Lower bounds from spin-reflection positivity for an open chain of 15 sites in the attractive Hubbard model

The 15 sites have one orbital each, and the 14 bonds are 1–2–…–15. The Hamiltonian is H = −t Σ hᵢⱼ + U Σ nᵢ↑nᵢ↓, where hᵢⱼ = Σσ (c†ᵢσ cⱼσ + h.c.) hops along a bond. Here t = 1 and U = −8, so energies are in units of t.

E(N) is the lowest energy of this finite lattice model with N electrons. We certify E(4) and its even neighbours.

Bounds are rounded outwards (lower ones down, upper ones up), unless marked ≈. Differences and percentages come from the printed numbers, and errors marked < are rounded up.

Every multiplet of 4 electrons has a state with two of each spin. Its amplitudes form a 105×105 matrix W, indexed by the up and down occupations a and b. H acts as L(W) = TW + WT + D∘W, where T is the one-body operator for two spinless fermions, ∘ multiplies entries and D(a, b) = −8a·b. So D is minus a Gram matrix.

Replacing a Hermitian W by |W| can't raise that term and changes no other, so some lowest state has W₀ ⪰ 0 (Lieb). If W ≻ 0 and L(W) ⪰ eW, then E(4) tr(W₀W) = tr(W₀L(W)) ≥ e tr(W₀W). This matrix form of Barta's bound needs only 105×105 factorizations for 11,025 amplitudes. The one-electron levels are ±1.962, ±1.848, ±1.663, ±1.414, ±1.111, ±0.765, ±0.390 and 0. W = 1 has L(W) = 2T − 16, so the lowest two give e ≈ 2×(−3.810) − 16 = −23.620. The best determinant found gives −17.00807 and a converged Lanczos vector −17.83543. Errors below are measured from the latter, as shares of the correlation energy between the two, 0.82736.

The matrix exp(−βT) is a number-projected BCS state, and multiplying its entries by exp(−gD), a Gutzwiller factor, keeps it positive. With tr W² = 1 and δ = 10⁻⁷ added to the diagonal, the largest e and the Rayleigh quotient bracket E(4) (a dash is below −100):

β | g = 0 | g = 0.05 | g = 0.1 | g = 0.2 | g = 0.3
0.1 | [−21.0, −17.09] | [−21.8, −16.7] | [−22.4, −16.5] | [−23.1, −16.2] | [−23.4, −16.1]
0.2 | [−19.0, −17.59] | [−20.2, −17.32] | [−21.2, −17.00] | [−22.5, −16.5] | [−23.1, −16.2]
0.3 | [−23.3, −17.59] | [−19.0, −17.60] | [−20.2, −17.33] | [−21.9, −16.7] | [−22.8, −16.3]
0.5 | [−45, −16.7] | [−22.4, −17.59] | [−18.49, −17.66] | [−20.9, −17.05] | [−22.3, −16.5]
1 | [–, −14.2] | [−36, −16.4] | [−21.6, −17.51] | [−19.3, −17.46] | [−21.2, −16.8]
2 | [–, −12.2] | [−44, −14.8] | [−27.1, −16.6] | [−21.1, −17.51] | [−20.8, −16.97]

The best lower bound here, at β = 0.5 and g = 0.1, errs by 79%, and the best upper bound, at the same point, by 21%. Lanczos vectors grown from W = 1 needn't be positive, so δ is tuned for their lower bounds.

steps | least eigenvalue of W | δ | E(4) ≥ | error | E(4) ≤ | error
4 | 0.03 | 0.03 | −18.45 | 74% | −17.685 | 18%
8 | −0.01 | 0.03 | −18.76 | 112% | −17.790 | 5.5%
12 | −0.01 | 0.03 | −20.09 | 273% | −17.817 | 2.2%
16 | −0.005 | 0.03 | −20.50 | 322% | −17.8284 | 0.85%
24 | 3×10⁻⁴ | 0.001 | −18.99 | 140% | −17.8343 | 0.14%
32 | 2×10⁻⁴ | 3×10⁻⁴ | −18.17 | 40% | −17.83530 | 0.016%
48 | 10⁻⁴ | 3×10⁻⁵ | −17.917 | 9.9% | −17.83543 | <0.002%

After 134 Lanczos steps, W's eigenvalues begin 0.378, 0.295, 0.277, 0.235 and 0.226. With δ = 10⁻⁹ it proves −17.83545 ≤ E(4) ≤ −17.83543, in 0.2 s. Other sectors go the same way.

N | size of W | free electrons | E(N) ≥ | E(N) ≤ | E(N) − E(N − 2)
2 | 15 | −3.924 | −8.9344 | −8.9343 | –
4 | 105 | −7.620 | −17.8355 | −17.8354 | [−8.9012, −8.9010]
6 | 455 | −10.946 | −26.6744 | −26.6743 | [−8.8390, −8.8388]
8 | 1365 | −13.774 | −35.4187 | −35.4168 | [−8.7444, −8.7424]

So at N = 4 the next pair costs 0.0620 to 0.0624 more than the last, against 0.370 for free electrons.